Ground state of 14 particles with the inverse-cube repulsion 1/r³ in a 3D harmonic trap

14 identical classical particles move in 3 dimensions, each with the energy U = ρ²/2 at distance ρ from the centre. Each of the 91 pairs adds v = 1/r³, with r the straight-line distance. Enclose the lowest energy E₀ over all configurations.

Bounds, including the cost of any other n, are rounded outwards (lower ones down, upper ones up). Gaps come from the printed bounds.

The tangent in r² at r = 2.12 gives v ≥ 0.26238 − 0.035028r² (rounded outwards). As Σ_pairs r² ≤ 14 Σρ², each particle is left with U − 0.490392ρ² ≥ 0, and E₀ ≥ 23.87.

The best of 600 numerical descents (point group C2v), with its particles grouped by ρ, and with distances and energies from the unrounded positions:
particles | ρ | nearest r | ΣU | Σv within
1 | 0.015 | 1.608 | 0.0001 | 0
13 | 1.62 to 1.7 | 1.49 to 1.65 | 17.88 | 9.06
Pairs between rows add 2.85. The total, verified and rounded up, gives E₀ ≤ 29.80.

Let K(x, x′) = Σ_m K_m(ρ, ρ′) P_m(cos γ), with Legendre polynomials of the angle γ at the centre. If each K_m is a positive semidefinite form in a few functions of ρ, then Σ_ij K, with i = j included, is a sum of squares. Subtracting it and sharing the one-body terms among the pairs gives E₀ ≥ 91 min [v − 2K(x, x′) + W(x) + W(x′)] with W = [U − K(x, x)]/13. With functions adapted to the trial configuration above, a semidefinite program picks K at sampled positions, and the minimum is then bounded rigorously on small cells, and far out by the growth of U. Its dual, the relaxed optimum, is a pair distribution that no configuration need have. The table gives its (uncertified) particle count and mean ρ in zones cut midway between the rows above. Gaps are relative to 14a|v′(a)| = 10.9, with a = 1.57 the median nearest distance.
functions for m = 0, 1, … | relaxed optimum | lower bound | gap | seconds
3 1 1 | 0.88 at 0.27, 13.12 at 1.47 | 25.80 | 37% | 4.0
4 2 1 1 1 | 0.09 at 0.65, 13.91 at 1.49 | 28.14 | 15% | 4.2
4 2 2 2 1 1 | 1.13 at 0.07, 12.87 at 1.66 | 29.60 | 1.8% | 4.9
5 3 3 2 2 2 1 1 | 1 at 0.01, 13 at 1.65 | 29.64 | 1.5% | 5.5
6 4 3 3 3 2 2 1 1 0 1 0 1 | 1 at ≈0, 13 at 1.66 | 29.66 | 1.3% | 6.6

A harmonic costs nothing on a thin shell where its own sum vanishes. On the trial's largest row, the unrounded angles give Σ_ij P_m(cos γ) = 0.001, 0.03, 0.22, 0.08, 3.11, 44.28, 20.62, 5, 0.75, 11.25, 11.13, 23.56 for m = 1 to 12. Of the best kernel's gap of 0.14 (with shares from unrounded values), 37% is the trial's Σ_ij K, led by m = 5 (19%) and m = 3 (12%). Passing from sampled positions to whole cells loses 2%, and the rest is pairs above the minimum.

The number n of particles with ρ < 0.8125 is 1 in the trial and 1 in the best kernel's relaxed optimum. Once n is fixed, pairs with two, one or no particles there can have separate minima. For n = 1 a new kernel gives 13 × 0.32538 + 78 × 0.3259 ≥ 29.65. One more kernel is made for n = 0 and one for n = 2 to 14 together (16 s in all), and each n takes the best bound from any kernel, the earlier ones included:
n | E, at least
0 | 29.99
1 | 29.66
2 | 29.96
3 | 30.29
4 to 14 | 30.62
Every ground state thus has n = 1, and any other n costs at least 0.16 more. In all, 29.66 ≤ E₀ ≤ 29.80, a gap of 1.3% against the tangent's 54%.